Ground-state phase diagram of the 4-state Potts model on the sodalite net

The infinite sodalite net has sites (2,1,0), (1,2,0), (2,0,1), (0,2,1), (1,0,2), (0,1,2), repeated with periods (2,2,2), (2,−2,2) and (−2,2,2), with metric R² = x² + y² + z². Each site has one of 4 colours s, and H = Σ J δ(sᵢ, sⱼ), counting each pair once, with couplings labelled by symmetry class.

class | R² | example | pairs per site
1 | 2 | (2,1,0) to (1,2,0) | 2
2 | 4 | (2,−1,0) to (2,1,0) | 1
3 | 6 | (1,2,0) to (2,0,1) | 4

Bound the ground-state energy per site, E₀, for all real J₁, J₂ and J₃.

With spatial averages P = ⟨δ(sᵢ, sⱼ)⟩, the energy per site is E = 2J₁P₁ + J₂P₂ + 4J₃P₃. An inequality that holds in every state of a small cluster can be averaged over all the cluster's symmetry images. That makes it a linear constraint on these moments in any configuration, periodic or not. Below, a, b, c, … are the values on a cluster's sites, in order, and brackets give the classes of their pairs.

On the triangle a (2,1,0), b (1,2,0), c (2,0,1) [ab, ac in class 1; bc in 3], weights −1, 1, 1 give ⟨Σ N²⟩ = 3 − 4P₁ + 2P₃ ≥ 1, or L₁ = 1 − 2P₁ + P₃ ≥ 0. Here N is the total weight of the sites of one colour, and 4 integers with a given sum have the least Σ N² when as equal as possible.
On the right triangle a (2,−1,0), b (2,1,0), c (2,0,1) [ac, bc in 1; ab in 2], weights 1, 1, −1 give ⟨Σ N²⟩ = 3 − 4P₁ + 2P₂ ≥ 1, or L₂ = 1 − 2P₁ + P₂ ≥ 0.
On (2,−1,0), (2,1,0), (1,0,2) [ab in 2; ac, bc in 3], weights 1, 1, −1 give ⟨Σ N²⟩ = 3 + 2P₂ − 4P₃ ≥ 1, or L₃ = 1 + P₂ − 2P₃ ≥ 0.
On a (2,0,−1), b (2,1,0), c (1,2,0), d (3,2,0), e (2,0,1) [ab, bc, bd, be in 1; ae, cd in 2; ac, ad, ce, de in 3], unit weights give ⟨Σ N²⟩ = 5 + 8P₁ + 4P₂ + 8P₃ ≥ 4+1+1+1, or L₄ = −1 + 4P₁ + 2P₂ + 4P₃ ≥ 0.
On the sites of L₄, weights 1, −1, 1, 1, 1 give ⟨Σ N²⟩ = 5 − 8P₁ + 4P₂ + 8P₃ ≥ 1+1+1, or L₅ = 1 − 4P₁ + 2P₂ + 4P₃ ≥ 0.
On the sites of L₄, weights 1, −2, 1, 1, 1 give ⟨Σ N²⟩ = 8 − 16P₁ + 4P₂ + 8P₃ ≥ 1+1, or L₆ = 3 − 8P₁ + 2P₂ + 4P₃ ≥ 0.

These, with the obvious P₁ ≥ 0, P₂ ≥ 0, 1 − P₂ ≥ 0 and P₃ ≥ 0, enclose a polytope with 12 vertices. As E is linear, its least value at a vertex bounds E₀ from below.

vertex | k with Lₖ = 0 | P₁ | P₂ | P₃ | E
I | 1, 2, 3 | 1 | 1 | 1 | 2J₁ + J₂ + 4J₃
II | 2, 3 | 1/2 | 0 | 1/2 | J₁ + 2J₃
III | – | 0 | 1 | 0 | J₂
IV | 1 | 1/2 | 1 | 0 | J₁ + J₂
V | 3 | 0 | 1 | 1 | J₂ + 4J₃
VI | 3 | 0 | 0 | 1/2 | 2J₃
VII | 2, 5, 6 | 1/2 | 0 | 1/4 | J₁ + J₃
VIII | 1, 2, 6 | 3/4 | 1/2 | 1/2 | (3J₁ + J₂ + 4J₃)/2
IX | 4, 5 | 1/4 | 0 | 0 | J₁/2
X | 4 | 0 | 0 | 1/4 | J₃
XI | 1, 5, 6 | 1/2 | 1/2 | 0 | (2J₁ + J₂)/2
XII | 4 | 0 | 1/2 | 0 | J₂/2

Periodic structures realize these:
I: colour 1 everywhere.
II: colour 1 at (1,2,0), (2,0,1), (0,1,2); otherwise colour 2, with periods (2,2,2), (2,−2,2), (−2,2,2) (6-site cell).
III: colour 1 at (2,0,1), (0,2,1); colour 2 at (1,2,0), (1,0,2); otherwise colour 3, with periods (2,2,2), (2,−2,2), (−2,2,2) (6-site cell).
IV: colour 1 at (2,0,1), (1,0,2), (3,0,2), (2,0,3); colour 2 at (0,2,1), (0,1,2), (0,3,2), (0,2,3); otherwise colour 3, with periods (4,0,0), (0,4,0), (0,0,4) (12-site cell).
V: colour 1 at (1,2,0), (3,2,0), (2,0,1), (0,1,2), (0,3,2), (2,0,3); otherwise colour 2, with periods (4,0,0), (0,4,0), (0,0,4) (12-site cell).
VI: colour 1 at (2,1,0), (0,2,1), (3,0,2); colour 2 at (3,2,0), (2,0,1), (0,3,2); colour 3 at (1,2,0), (0,1,2), (2,0,3); otherwise colour 4, with periods (4,0,0), (0,4,0), (0,0,4) (12-site cell).
VII: colour 1 where x + y + z ≡ 0 mod 3; colour 2 for 1; otherwise colour 3 (18-site cell).
VIII: colour 1 where x − y − z ≡ 1, 3 mod 8; otherwise colour 2 (24-site cell).
IX: colour 1 at (3,2,0), (2,5,0), (0,2,1), (3,0,2), (0,1,2), (2,0,5); colour 2 at (2,1,0), (1,2,0), (5,0,2), (0,5,2), (2,0,3), (0,2,3); colour 3 at (5,2,0), (2,3,0), (2,0,1), (1,0,2), (0,3,2), (0,2,5); otherwise colour 4, with periods (2,2,2), (−2,6,−2), (−2,−2,6) (24-site cell).
X: colour 1 at (1,0,−2), (−1,2,0), (2,3,0), (0,−2,1), (2,0,1), (0,1,2); colour 2 at (0,1,−2), (1,−2,0), (2,1,0), (0,2,1), (−1,0,2), (2,0,3); colour 3 at (2,−1,0), (1,2,0), (−2,0,1), (0,−1,2), (3,0,2), (0,2,3); otherwise colour 4, with periods (4,4,0), (4,0,4), (0,4,4) (24-site cell).
XI: colour 1 at (−1,0,−2), (5,0,−2), (−1,4,−2), (5,4,−2), (−2,0,−1), (−2,4,−1), (1,−2,0), (3,−2,0), (2,−1,0), (2,5,0), (0,2,1), (4,2,1), (0,1,2), (4,1,2), (0,3,2), (4,3,2), (0,2,3), (4,2,3), (1,−2,4), (3,−2,4), (2,−1,4), (2,5,4), (−2,0,5), (−2,4,5); colour 2 at (0,1,−2), (4,1,−2), (0,3,−2), (4,3,−2), (0,2,−1), (4,2,−1), (−1,−2,0), (5,−2,0), (−2,−1,0), (−2,5,0), (2,0,1), (2,4,1), (1,0,2), (3,0,2), (1,4,2), (3,4,2), (2,0,3), (2,4,3), (−1,−2,4), (5,−2,4), (−2,−1,4), (−2,5,4), (0,2,5), (4,2,5); colour 3 at (1,0,−2), (3,0,−2), (1,4,−2), (3,4,−2), (2,0,−1), (2,4,−1), (−2,1,0), (−1,2,0), (5,2,0), (−2,3,0), (0,−2,1), (4,−2,1), (0,−1,2), (4,−1,2), (0,5,2), (4,5,2), (0,−2,3), (4,−2,3), (−2,1,4), (−1,2,4), (5,2,4), (−2,3,4), (2,0,5), (2,4,5); otherwise colour 4, with periods (8,0,0), (0,8,0), (0,0,8) (96-site cell).

No structure was found for XII, so the bounds do not meet everywhere. At J₁ = 2, J₂ = 1, J₃ = 1, for example, XII and III give 1/2 ≤ E₀ ≤ 1, a gap of 6.3% of the range of the realized vertices' energies, 1 to 9. A structure found away from the vertices narrows this gap. A realized vertex is a ground state wherever no adjacent vertex (in brackets) is lower, for example:
V: J₁ ≥ 0 (I), J₃ ≤ 0 (III), J₂ + 2J₃ ≤ 0 (VI).
VI: J₁ ≥ 0 (II), J₂ + 2J₃ ≥ 0 (V), J₃ ≤ 0 (X).
VII: J₃ ≥ 0 (II), J₁ + J₂ + 2J₃ ≥ 0 (VIII), J₁ + 2J₃ ≤ 0 (IX), J₂ ≥ 2J₃ (XI).
VIII: J₁ + J₂ + 4J₃ ≥ 0 (I), J₁ + J₂ + 2J₃ ≤ 0 (VII), J₁ + 4J₃ ≤ 0 (XI).
IX: J₁ + 2J₃ ≥ 0 (VII), 2J₃ ≥ J₁ (X), J₁ + J₂ ≥ 0 (XI), J₂ ≥ J₁ (XII).
X: J₃ ≥ 0 (VI), J₁ ≥ 2J₃ (IX), J₂ ≥ 2J₃ (XII).
XI: J₂ ≥ 0 (IV), 2J₃ ≥ J₂ (VII), J₁ + 4J₃ ≥ 0 (VIII), J₁ + J₂ ≤ 0 (IX).

The last table starts from the box in which each moment has its own range, and admits the Lₖ by cluster size. It counts the region's vertices and those that a structure realizes. The searches whose results were kept took 2 s.

inequalities | vertices | realized | relative volume
none | 8 | 3 | 2.06
up to 3 sites | 8 | 6 | 1.03
up to 5 sites | 12 | 11 | 1.00